Bounds on ground-state correlations in the Kondo–Heisenberg model on the honeycomb lattice at n = 1

Spin-½ electrons move on an infinite two-dimensional lattice with sites A and B in each cell. Each site i also has a localized spin ½, labelled i′. Each cell's bonds, with the far end's cell offset in brackets, are A–B, B–A(1,0), B–A(0,1). Each site has three bonds.

  H = Σ_bonds [−t T_ij + J′ S_i′·S_j′] + Σ_sites J_K S_i·S_i′,

with T_ij = Σ_σ (c†_iσ c_jσ + h.c.), q_i = n_i − 1 and S_i the spin at i. Here t = 1, J′ = 0.2 and J_K = −4. There is n = 1 electron per site, and e is the ground-state energy per site. What can be proved about ⟨S(A00)·S(A00′)⟩ and ⟨T(A00,B00)⟩ and about other local means, in any ground state averaged over the translations and point symmetries of H? Sites are named by position, so B10 is site B of cell (1,0).

Bounds and proved ranges are rounded outwards (lower ends down, upper ends up). Percentages and ratios come from the printed numbers.

Averaging also over spin rotations and the particle–hole symmetry changes none of the means bounded here. The state's expectation values (moments) have the given density, and obey four more kinds of constraint. Minimizing and maximizing a mean over all symmetric moments that do so is a semidefinite program, whose dual certifies the range.

Positivity: ⟨O†O⟩ ≥ 0 for every O on one bond, and for all linear combinations of the following. Operators are taken from windows: those of radius 0 to 3, counted in bonds, around the site A00 hold 1, 4, 10 and 19 sites. The largest supplies c_i; {b_i, S_i′ c_i}. That of radius 2 supplies S_i; {n_i, n_i², S_i S_i′}; c_i c_i; c†_i c_j; c_i c_j; q_i c_j; S_i c_j; c†_i c_j c_j. Here a pair i, j is a bond; b_iσ = (2n_i,−σ − 1)c_iσ. Adjoints and all spin components are included, and an index may be primed. Positivity is also imposed for all O on the sites A00 B00 A01. These involve 789 moments and give e ≥ −2.142.

Energy: a ground state lies below every trial state. Uncorrelated sites, filled at random so as to minimize just the on-site terms, have energy −1. A Fermi sea among frozen local spins (hardly any net spin) gives e ≤ −1.984. Separate strips holding 13/15 of the bonds, in matrix-product states of bond dimension 120, give e ≤ −1.939. So the moments' energy is held below −1.984.

Stationarity: ⟨[H, O]⟩ = 0 for every number-conserving O. A search among O of low degree gave five independent equations with no new moments, raising the bound to −2.141.

Stability: the state is a ground state of H − μN for some chemical potential μ, so ⟨O†[H − μN, O]⟩ ≥ 0. This is imposed for linear combinations of one-site operators from the window of radius 2. Particle–hole symmetry allows μ = 0, so they may add or remove particles. For Hermitian O it is the sum rule ⟨[O, [H, O]]⟩ ≥ 0:
  O = q(A00) gives 3⟨T(A00,B00)⟩ ≥ 0;
  O = Sᶻ(A00) gives (8/3)⟨S(A00)·S(A00′)⟩ + 0.75⟨T(A00,B00)⟩ ≥ 0.

The table has the proved ranges as constraints are added, and then as some are weakened again.
constraints | ⟨S(A00)·S(A00′)⟩ | ⟨T(A00,B00)⟩ | seconds
single bonds and energy | −0.232 to 0.243 | 0.569 to 2.000 | <0.1
positivity and energy | 0.063 to 0.207 | 0.698 to 1.055 | 12
+ stationarity | 0.088 to 0.179 | 0.765 to 1.008 | 11
+ stability | 0.089 to 0.179 | 0.765 to 1.008 | 18
no energy ceiling | 0.064 to 0.200 | 0.517 to 1.010 | 16
no energy ceiling and no stability | −0.697 to 0.250 | −1.020 to 1.024 | 11
For ⟨S(A00)·S(A00′)⟩, stationarity narrows the range by 37%, and stability then narrows it by 1.1%. With no ceiling it is 1.5 times as wide, and there stability cuts 86% of the range. For ⟨T(A00,B00)⟩, stationarity narrows the range by 32%. With no ceiling it is 2.0 times as wide, and there stability cuts 76% of the range.

With all constraints, and P_ij = c†_i↑ c†_i↓ c_j↓ c_j↑ + h.c., the proved ranges are these, beside uncertified values.
mean | bonds apart | proved range | best trial state
⟨q(A00)²⟩ | 0 | 0.250 to 0.509 | 0.334
⟨T(A00,B00)⟩ | 1 | 0.765 to 1.008 | 0.890
⟨S(A00)·S(A00′)⟩ | 0 | 0.089 to 0.179 | 0.144
⟨S(A00′)·S(B00′)⟩ | 1 | −0.465 to −0.015 | −0.250
⟨S(A00)·S(B00)⟩ | 1 | −0.241 to −0.048 | −0.157
⟨S(A00)·S(A01)⟩ | 2 | −0.133 to 0.166 | 0.083
⟨S(A00′)·S(A01′)⟩ | 2 | −0.323 to 0.250 | 0.250
⟨q(A00) q(B00)⟩ | 1 | −0.265 to 0.050 | −0.099
⟨q(A00) q(A01)⟩ | 2 | −0.136 to 0.218 | −0.002
⟨P(A00,B00)⟩ | 1 | −0.022 to 0.212 | 0.099

The sign of the spin correlation is antiferromagnetic for ⟨S(A00′)·S(B00′)⟩ and ⟨S(A00)·S(B00)⟩, and ferromagnetic for ⟨S(A00)·S(A00′)⟩, and left open for ⟨S(A00)·S(A01)⟩ and ⟨S(A00′)·S(A01′)⟩. The energy itself is known to 16% of the 0.984 gained over the uncorrelated sites: −2.141 ≤ e ≤ −1.984.